Replacing an exponential by a rational function for a Yukawa well in three dimensions

(a) A particle in three dimensions has H = −∇² + V with V = 1/r − 8e^(−r)/r (ħ²/2m = 1). E₀ is its lowest energy. Enclose E₀ using only rational arithmetic for the lower bound.
(b) As in (a), with V = 2/r − 8e^(−r)/r.

Bounds are rounded outwards (lower ones down, upper ones up). Gaps and percentages come from the rounded numbers as printed.

(a) The ground state has no node, so work among radial states. Here ∇²ψ = ψ″ + 2ψ′/r, with weight r².

For real W(r), integrating ‖ψ′ + Wψ‖² by parts gives H = A†A + U, with A = d/dr + W and U = V + div W − W², where div W = W′ + 2W/r (it is enough to treat ψ that vanish near r = 0). As A†A ≥ 0, E₀ ≥ inf U, and a number lies under U if the difference can be written with no negative term. Cutting the series of e^r makes the well deeper, so V may be replaced by a rational function under it.

With V ≥ 1/r − 8/(r + r²) and W = (25r + 36)/(10(r + 1)),
  div W − W² = −(625r³ + 1300r² + 186r − 720)/(100r(r + 1)²)
  r(r + 1)²(U + 27/4) = r³/2 + 3r²/2 − 111r/100 + 1/5 = (r − 1/3)²(r/2 + 9/5) + r²/30 + 31r/900 ≥ 0
so E₀ ≥ −27/4 = −6.75.

With V ≥ 1/r − 8/(r + r² + r³/2) and W = (39r + 58)/(16(r + 1)),
  div W − W² = −(1521r³ + 3276r² + 564r − 1856)/(256r(r + 1)²)
  r(r + 1)²(r² + 2r + 2)(U + 123/20) = 267r⁵/1280 + 589r⁴/640 + 4717r³/640 + 103r²/20 − 577r/160 + 1/2 = (r − 1/4)²(267r³/1280 + 2623r²/2560 + 63r/10 + 8) + 6429r³/4096 + 1933r²/8192 ≥ 0
so E₀ ≥ −123/20 = −6.15.

Upper bound. With the true V, ψ = e^(−ar) has ⟨H⟩ = a² + a − 8a(2a/(2a + 1))², least near a = 3.31. For a = 10/3, E₀ ≤ 100/9 + 10/3 − (80/3)(20/23)² = −27230/4761 < −5.719.

So −6.150 ≤ E₀ ≤ −5.719, a gap of 4.0% of the kinetic energy (10.9). Numerically (uncertified) E₀ ≈ −5.7287. On the same scale the lower bounds −6.750 and −6.150 miss it by 9.4% and 3.9%, and the upper by 0.089%.

(b) With V ≥ 2/r − 8/(r + r²) and W = (11r + 19)/(6(r + 1)),
  div W − W² = −(121r³ + 286r² + 49r − 228)/(36r(r + 1)²)
  r(r + 1)²(U + 23/6) = 17r³/36 + 31r²/18 − 55r/36 + 1/3 = (17/36)r(r − 1/2)² + (79/36)(r − 3/8)² + 19/768 ≥ 0
so E₀ ≥ −23/6 > −3.834.

With V ≥ 2/r − 8/(r + r² + r³/2) and W = (7r + 13)/(4(r + 1)),
  div W − W² = −(49r³ + 126r² + 33r − 104)/(16r(r + 1)²)
  r(r + 1)²(r² + 2r + 2)(U + 51/16) = r⁵/8 + 3r⁴/4 + 51r³/8 + 15r²/4 − 19r/4 + 1 = (1/8)r³(r + 3)² + (r − 1/3)²(21r/4 + 5) + (9/4)(r − 4/9)² ≥ 0
so E₀ ≥ −51/16 > −3.188.

Upper bound. With the true V, ψ = e^(−ar) has ⟨H⟩ = a² + 2a − 8a(2a/(2a + 1))², least near a = 2.74. For a = 8/3, E₀ ≤ 64/9 + 16/3 − (64/3)(16/19)² = −8720/3249 < −2.683.

So −3.188 ≤ E₀ ≤ −2.683, a gap of 6.7% of the kinetic energy (7.49). Numerically (uncertified) E₀ ≈ −2.7049. On the same scale the lower bounds −3.834 and −3.188 miss it by 15% and 6.4%, and the upper by 0.29%.